TM gap above band 4 of a rectangular photonic crystal of round rods, with plane group p2mm

Light in the plane of an infinite crystal obeys −∇²E = (2πν)² εE, for the field perpendicular to the plane, where ν is 1 over the vacuum wavelength. The cell is spanned by perpendicular vectors of lengths 1 and 1.25. With centres in fractional coordinates, ε = 16 in a disc of radius 0.11 centred at (1/2, 1/2); ε = 16 in a disc of radius 0.17 centred at (1/2, 0); and ε = 1 elsewhere. Bound max ν₄(k) and min ν₅(k) over the Brillouin zone.

Bounds, including that on |k|, are rounded outwards (lower ones down, upper ones up). So are the percentages that bound gap/midgap, which come from the printed bounds on ν.

Wave vectors are listed in the reciprocal basis, so exp(2πi G·r) is periodic for integers G = (h, j), and |G|² = h² + 0.64j². The discs fill f = π×0.11²/1.25 ≈ 0.03041 and π×0.17²/1.25 ≈ 0.07263 of the cell. So ε has mean 2.546 and Fourier coefficients 15 × Σ f F S, where F = 2J₁(x)/x at x = 2π|G| × radius, and S is the mean of exp(−2πi G·r) over the centres. These are the first few, with each entry calculated from unrounded values:

G | G² | x | F | S | coefficient
(0, 1) | 0.64 | 0.55, 0.85 | 0.962, 0.911 | −1, 1 | 0.554
(1, 0) | 1 | 0.69, 1.07 | 0.941, 0.864 | −1, −1 | −1.371
(1, 1) | 1.64 | 0.89, 1.37 | 0.905, 0.784 | 1, −1 | −0.441
(0, 2) | 2.56 | 1.11, 1.71 | 0.855, 0.677 | 1, 1 | 1.127
(1, 2) | 3.56 | 1.30, 2.02 | 0.802, 0.571 | −1, −1 | −0.988
(2, 0) | 4 | 1.38, 2.14 | 0.779, 0.528 | 1, 1 | 0.931
(2, 1) | 4.64 | 1.49, 2.30 | 0.747, 0.469 | −1, 1 | 0.170

Write [g] for a function's matrix in the kept plane waves. Ritz's method, with [ε], gives upper bounds. By Cauchy–Schwarz, multiplication by a positive g is at least the operator that is [1/g]⁻¹ on those waves and 0 on the rest. Apply that to g = c − ε, with a constant c > 16. The omitted waves then decouple and see ε = c. So replacing [ε] by c − [1/g]⁻¹ gives lower bounds, so long as each omitted wave has |k + G|² ≥ cν².

Symmetry and time reversal leave 1/4 of the zone, a quadrilateral with corners Γ = (0, 0), Y = (0, 1/2), X = (1/2, 0) and S = (1/2, 1/2). There |k| ≤ 0.6404, so c = (least omitted |G| − 0.6404)²/0.72², rounded down, serves up to ν = 0.72. Where a coarse search puts the edges:

waves | next G² | c | ν₄ at S | ν₅ at S | time
15 | 4 | 3.56 | ≤ 0.621, no lower bound | ≤ 0.676, no lower bound | 4 ms
47 | 11.56 | 14.6 | ≤ 0.579, no lower bound | ≤ 0.615, no lower bound | 7 ms
133 | 35.24 | 54.1 | [0.5544, 0.5632] | [0.6050, 0.6093] | 45 ms
353 | 89.96 | 150 | [0.5604, 0.5621] | [0.60775, 0.60856] | 0.4 s

With 353 waves, the symmetry points and corners have:

k | vacuum ν² | ν₄ | ν₅
Γ | 0, 16/25 (×2), 1 (×2) | [0.555, 0.558] | [0.611, 0.612]
Y | 4/25 (×2), 29/25 (×4) | [0.557, 0.559] | [0.658, 0.659]
X | 1/4 (×2), 0.89 (×4) | [0.543, 0.545] | [0.640, 0.643]
S | 0.41 (×4), 1.69 (×4) | [0.560, 0.563] | [0.607, 0.609]

The quadratic form is convex in k. So on a triangle, the top Ritz value in the centre's four lowest states is greatest at a corner, and bounds ν₄ from above. Five triangles give ν₄ ≤ 0.5899, as the worst cell keeps the better bound that the same test gave on a larger cell, from which it was cut:

corners | its ν there | bound kept from a larger cell
Γ, Y, (1/4, 1/4) | 0.5691, 0.5796, 0.5509 | –
Γ, (1/4, 0), (1/4, 1/4) | 0.5816, 0.5410, 0.5548 | –
(1/4, 0), X, (1/4, 1/4) | 0.5409, 0.5539, 0.5539 | –
(1/4, 1/4), Y, S | 0.5553, 0.5944, 0.5753 | 0.5899 on Γ, Y, S
(1/4, 1/4), X, S | 0.5533, 0.5568, 0.5776 | –

For ν₅, take the lower-bound form, replace it by its tangent in k at the centre, and add a large penalty, of rank four, on its own four lowest states there. The least eigenvalue is then at most ν₅², and concave in k, so it's least at a corner. Five triangles give ν₅ ≥ 0.5532:

corners | its ν there
Γ, Y, (1/4, 1/4) | 0.5790, 0.6196, 0.6181
Γ, X, (1/4, 1/4) | 0.5606, 0.5961, 0.6330
(1/4, 1/4), Y, (1/4, 1/2) | 0.6195, 0.6303, 0.6501
(1/4, 1/4), (1/4, 1/2), S | 0.6223, 0.6462, 0.5698
(1/4, 1/4), X, S | 0.6231, 0.6167, 0.5532

Now bisect the worst cell repeatedly, each half keeping its parent's bound if that is better.

triangles | max ν₄ ≤ | min ν₅ ≥ | gap/midgap ≥ | time
2 + 2 | 0.6135 | 0.4846 | not proved | 0.1 s
5 + 5 | 0.5899 | 0.5532 | not proved | 0.5 s
20 + 20 | 0.5668 | 0.6029 | 6.1% | 2.3 s
80 + 80 | 0.5621 | 0.6077 | 7.7% | 9.7 s

So 0.5621 < ν < 0.6077 has no TM mode. Conversely ν₄ ≥ 0.5604 at S and ν₅ ≤ 0.60856 there too, which encloses both edges and limits the ratio to 8.3%. Before rounding, the cutoff's uncertainty in those two levels makes up nearly all of the enclosures' combined width. Those two Ritz states hold 92% and 17% of their electric energy where ε = 16.

With 147 waves and other sizes:

radius | max ν₄ | min ν₅
0.095, 0.155 | [0.593, 0.610] | [0.617, 0.622]
0.105, 0.165 | [0.563, 0.578] | [0.609, 0.616]
0.115, 0.175 | [0.537, 0.550] | [0.595, 0.602]
0.125, 0.185 | [0.514, 0.525] | [0.576, 0.586]

Raising ε anywhere lowers every frequency, so 0.578 < ν < 0.595 stays free of TM modes even if each radius errs independently by up to 0.005.